Lattice gas on the bcc lattice, with a hard core, V₃ and V₄

The infinite bcc lattice consists of the integer points (x, y, z) with all three coordinates even or all odd, with metric R² = x² + y² + z². Each site has an occupation n = 0 or 1, and H = Σ V nᵢnⱼ, counting each pair once, with couplings labelled by symmetry class. No two particles may form a pair of class 1 or 2.

class | R² | example | pairs per site
1 | 3 | (0,0,0) to (1,1,1) | 4
2 | 4 | (0,0,0) to (2,0,0) | 3
3 | 8 | (0,0,0) to (2,2,0) | 6
4 | 11 | (0,0,0) to (3,1,1) | 12

Bound the least energy per site E₀ at each density θ from 0 to close packing, for (V₃, V₄) = (8, 3) and (5, −1).

With spatial averages θ = ⟨n⟩ and P = ⟨nᵢnⱼ⟩, the energy per site is E = 6V₃P₃ + 12V₄P₄. An inequality that holds in every state of a small cluster can be averaged over all the cluster's symmetry images. That makes it a linear constraint on these moments in any configuration, periodic or not. Below, a, b, c, … are the values on a cluster's sites, in order, and brackets give the classes of their pairs. Coexisting domains of two structures attain the chord between their points (θ, E). Kanamori's method proves a chord to be E₀ by writing E minus the chord as a sum of nonnegative terms.

For (8, 3), E = 48P₃ + 36P₄. A search of periodic cells suggests these structures, with moments (θ, P₃, P₄):
I: the empty lattice; (0, 0, 0); E = 0
II: particles only at (0,0,0), with periods (2,2,2), (2,−2,2), (−2,2,2) (8-site cell, space group Im-3m); (1/8, 0, 0); E = 0
III: particles only where x − 4y + z ≡ 0 mod 12 (6-site cell, space group C2/m); (1/6, 1/36, 1/18); E = 10/3
IV: particles only at (0,0,0), (3,1,1), (1,3,1), (−2,2,2), (1,1,3), (3,3,3), with periods (4,4,0), (4,0,4), (0,4,4) (32-site cell, space group Fd-3m); (3/16, 1/16, 1/16); E = 21/4
V: particles only where x + y + z ≡ 0 mod 4 (4-site cell, D0₃ order); (1/4, 1/4, 0); E = 12

Chord I–II is exact, as E = 48P₃ + 36P₄ ≥ 0.
On the 8-site cluster a (−1,1,−1), b (1,1,−1), c (0,0,0), d (2,0,0), e (0,2,0), f (2,2,0), g (−1,1,1), k (1,1,1) [ab, ac, ae, ag, bc, bd, be, bf, bk, cd, ce, cg, ck, df, dk, ef, eg, ek, fk, gk excluded; ak, bg, cf, de in class 3; ad, af, dg, fg in 4], the integer N = a+b+c+d+e+f+g+k has ⟨N⟩ = 8θ and ⟨N²⟩ = 8θ + 8P₃ + 8P₄, so (N−1)(N−2) ≥ 0 gives L₁ = 1 − 8θ + 4P₃ + 4P₄ ≥ 0.
On the 8-site cluster a (1,1,−1), b (0,0,0), c (2,0,0), d (0,2,0), e (1,−1,1), f (−1,1,1), g (1,1,1), k (0,0,2) [ab, ac, ad, ag, bc, bd, be, bf, bg, bk, ce, cg, df, dg, eg, ek, fg, fk, gk excluded; ae, af, cd, ck, dk, ef in 3; ak, cf, de in 4], N = a+b+c+d+e+f+g+k has ⟨N⟩ = 8θ and ⟨N²⟩ = 8θ + 12P₃ + 6P₄, so (N−1)(N−2) ≥ 0 gives L₂ = 1 − 8θ + 6P₃ + 3P₄ ≥ 0.
Chord II–III is exact, as E − (80θ − 10) = 6L₁ + 4L₂ ≥ 0.
On a (0,0,−2), b (1,−1,−1), c (−1,1,−1), d (1,1,−1), e (0,−2,0), f (−2,0,0), g (0,0,0), k (2,0,0), l (0,2,0), m (2,2,0), o (−1,−1,1), p (1,−1,1), r (−1,1,1), s (1,1,1), t (3,1,1), u (1,3,1), v (0,0,2), w (2,0,2), β (0,2,2), γ (1,1,3), add these lines, whose means follow the arrows:
  −(a + b + c + e + f + m + o + t + u + w + β + γ) − 3(d + k + l + p + r + v) − 6(g + s) → −42θ
  2(bs + cs + gm + gw + gβ + os) + ak + al + dp + dr + dt + du + ek + ev + fl + fv + kl + kv + lv + pr + pt + pγ + ru + rγ − (bc + bo + co + mw + mβ + wβ) → 24P₃
  as + bm + bw + cm + cβ + es + fs + gt + gu + gγ + ow + oβ − (ao + bf + ce + mγ + tβ + uw) → 6P₄
  am + bt + cu + ew + fβ + oγ − (br + cp + do + kβ + lw + mv) → 0, in a further class 5, with R² = 12
Over 934 allowed states the least sum is −6, so L₃ = 1 − 7θ + 4P₃ + P₄ ≥ 0.
Chord III–IV is exact, as E − (92θ − 12) = 8L₁ + 4L₃ ≥ 0.
On the tetrahedron a (1,1,−1), b (0,0,0), c (0,2,0), d (3,1,1) [ab, ac, bc excluded; ad in 3; bd, cd in 4], N = a+b+c−d has ⟨N⟩ = 2θ and ⟨N²⟩ = 4θ − 2P₃ − 4P₄, so N(N−1) ≥ 0 gives L₄ = θ − P₃ − 2P₄ ≥ 0.
Chord IV–V is exact, as E − (108θ − 15) = 15L₁ + 12L₄ ≥ 0.
Also 1/4 − θ = (1/4)L₁ + L₄ + P₄, so V is close-packed.

So at chemical potential μ the ground state has θ = 1/8 for 0 < μ < 80, θ = 1/6 for 80 < μ < 92 and θ = 3/16 for 92 < μ < 108. A linear program at fixed θ also bounds E₀, starting from the range that the one-site moment leaves each term alone (Fréchet's inequalities). The table gives its bound at the θ of II, III, IV and V as larger clusters are admitted, and the worst gap there, relative to |E| = 12 of V.

θ | 1/8 | 1/6 | 3/16 | 1/4 | gap
each term alone (Fréchet) | 0 | 0 | 0 | 0 | 100%
plus L on ≤ 4 sites | 0 | 0 | 0 | 0 | 100%
plus L on ≤ 8 sites | 0 | 10/3 | 21/4 | 12 | 0
plus L on ≤ 20 sites | 0 | 10/3 | 21/4 | 12 | 0

For (5, −1), E = 30P₃ − 12P₄. The candidates are:
I: θ = 0, E = 0
VI: particles only where 2x − y + 5z ≡ 0 mod 16 (8-site cell, space group C2/m); (1/8, 0, 1/32); E = −3/8
III: θ = 1/6, E = 1/6
IV: θ = 3/16, E = 9/8
V: θ = 1/4, E = 15/2

On a (0,0,0), b (2,0,0), c (0,2,0), d (2,2,0), e (1,1,3) [ab, ac, bd, cd excluded; ad, bc in 3; ae, be, ce, de in 4], N = a+b+c+d−e has ⟨N⟩ = 3θ and ⟨N²⟩ = 5θ + 4P₃ − 8P₄, so N(N−1) ≥ 0 gives L₅ = θ + 2P₃ − 4P₄ ≥ 0.
Chord I–VI is exact, as E + 3θ = 3L₅ + 24P₃ ≥ 0.
On a (1,1,−1), b (0,0,0), c (2,0,0), d (0,2,0), e (2,2,0), f (1,−1,1), g (−1,1,1), k (1,1,1), l (3,1,1), m (1,3,1), o (0,0,2), p (2,0,2), r (0,2,2), s (2,2,2), t (1,1,3), add:
  −(a + b + c + d + e + f + g + l + m + o + p + r + s + t) − 2k → −16θ
  af + ag + al + am + be + bp + br + cd + co + cs + do + ds + ep + er + fg + fl + ft + gm + gt + lm + lt + mt + os + pr → 24P₃
Over 167 allowed states the least sum is −2, so L₆ = 1 − 8θ + 12P₃ ≥ 0.
Chord VI–III is exact, as E − (13θ − 2) = 3L₅ + 2L₆ ≥ 0.
On a (−1,1,−1), b (1,1,−1), c (−2,0,0), d (0,0,0), e (2,0,0), f (−2,2,0), g (0,2,0), k (2,2,0), l (−1,−1,1), m (1,−1,1), o (−1,1,1), p (1,1,1), r (−1,3,1), s (1,3,1), t (−2,0,2), u (0,0,2), v (2,0,2), w (−2,2,2), β (0,2,2), γ (2,2,2), ζ (−1,1,3), η (1,1,3), add:
  c + e + f + k + t + v + w + γ − (a + b + d + g + l + m + r + s + u + β + ζ + η) − 2(o + p) → −8θ
  al + ap + ar + bm + bo + bs + lp + lζ + mo + mη + os + oη + pr + pζ + rζ + sη − 2(cw + eγ + ft + kv) → 8P₃
  −(at + aw + bv + bγ + cr + cζ + es + eη + fl + fζ + km + kη + lw + mγ + rt + sv) → −16P₄
  am + as + bl + br + lη + mζ + rη + sζ − (cβ + dw + dγ + eβ + fu + gt + gv + ku) → 0, in class 5
Over 1,129 allowed states the least sum is −2, so L₇ = 1 − 4θ + 4P₃ − 8P₄ ≥ 0.
Chord III–IV is exact, as E − (46θ − 15/2) = 4L₁ + (7/2)L₇ ≥ 0.
Chord IV–V is exact, as E − (102θ − 18) = 18L₁ + 42L₄ ≥ 0.
So θ = 1/8 for −3 < μ < 13, θ = 1/6 for 13 < μ < 46 and θ = 3/16 for 46 < μ < 102. At θ = 1/4 the linear program's bound, with Fréchet's inequalities always kept, drops from 15/2 to 69/14 without L₁ and 4 without L₄. No other single L matters there.

The searches whose results were kept took 1 s, with candidate clusters and inequalities already listed.